A renormalized lower bound for the self-dual ANNNI chain

Each site n ∈ ℤ has a spin ½, with Pauli matrices Xₙ, Yₙ, Zₙ, and

H = Σₙ [−XₙXₙ₊₁ − Zₙ + 0.5 (ZₙZₙ₊₁ + XₙXₙ₊₂)].

Bound the ground-state energy per site, e, by consistent marginals that a matrix-product tensor compresses.

Bounds are rounded outwards (lower ones down, upper ones up). Gaps come from the printed numbers.

Take the matrix-product state with A(↑) = [[12, −7], [7, 6]] and A(↓) = [[8, 6], [−6, −6]]. On the entries 11, 12, 22 of a symmetric M, its transfer map M → ΣAMAᵀ is [[208, −72, 85], [36, −61, −78], [85, 156, 72]], with leading eigenvalue 248.84. Contracting with the left and right fixed points [[0.677, 0.003], [0.003, 0.323]] and [[0.677, −0.003], [−0.003, 0.323]] (shown rounded) gives ⟨XₙXₙ₊₁⟩ = 0.47386, ⟨Zₙ⟩ = 0.30912, ⟨ZₙZₙ₊₁⟩ = −0.33354 and ⟨XₙXₙ₊₂⟩ = 0.08334, so e ≤ −0.9080. Bond dimension χ = 48 gives e ≤ −0.9470. The best product state found has −0.8750, which puts the correlation energy at about 0.0720. Gaps to −0.9470, in brackets below, are fractions of that.

Minimizing the energy over density matrices of a window whose left and right marginals agree gives e ≥ −1.00001 on 3 sites (74%), −1.00001 on 4 (74%), −1.00001 on 5 (74%), −0.968 on 6 (29%), −0.962 on 7 (21%) and −0.959 on 8 (17%), the last in 14 s.

Beyond six sites, keep only ω = (1⊗W⊗1)ρ(1⊗W⊗1)ᵀ, of side 4χ², where W sends the inner spins to the product of their matrices: ↑↑ → [[95, −126], [126, −13]], ↑↓ → [[138, 114], [20, 6]], ↓↑ → [[138, −20], [−114, 6]], ↓↓ → [[28, 12], [−12, 0]], and so on. If R and L multiply in one more spin's matrix on the right and on the left, the next length's ω′ ⪰ 0 has tr_right ω′ = (1⊗R)ω(1⊗R)ᵀ and tr_left ω′ = (L⊗1)ω(L⊗1)ᵀ. The state is also averaged over the rotation by π about z, which the six-site ρ must respect. The true state meets all these conditions whatever the tensor, so each entry below is a lower bound on e. A column ends when it stalls, closes the gap or grows costly.

sites | side of ρ | the tensor above | a χ = 3 tensor with energy −0.923 | a χ = 4 tensor with energy −0.9397
8 | 256 | −0.965 (25%), 0.09 s | −0.960 (18%), 0.4 s | −0.959 (17%), 4 s
12 | 4096 | −0.963 (22%), 0.1 s | −0.959 (17%), 0.8 s | −0.95351 (9.0%), 14 s
16 | 65536 | −0.962 (21%), 0.2 s | −0.958 (15%), 2 s | −0.9521 (7.1%), 19 s
24 | 2²⁴ | −0.962 (21%), 0.5 s | −0.958 (15%), 5 s | −0.9499 (4.0%), 51 s

Compression leaves a gap of 0.0029 at best in this table, 4.1 times smaller than the 0.0120 of eight full sites. A random χ = 2 tensor gives −0.966 (26%) on 12 sites. Altogether −0.9499 ≤ e ≤ −0.9470. The lower bound comes from the table's entry for 24 sites and χ = 4, and the upper from the state with χ = 48, by separate certificates that are not printed.

uncertified mean | optimum on 24 sites, χ = 4 | a trial state of large χ
XₙXₙ₊₁ | 0.3688 | 0.3716
Zₙ | 0.3663 | 0.3664
ZₙZₙ₊₁ | −0.2175 | −0.2147
XₙXₙ₊₂ | −0.2120 | −0.2034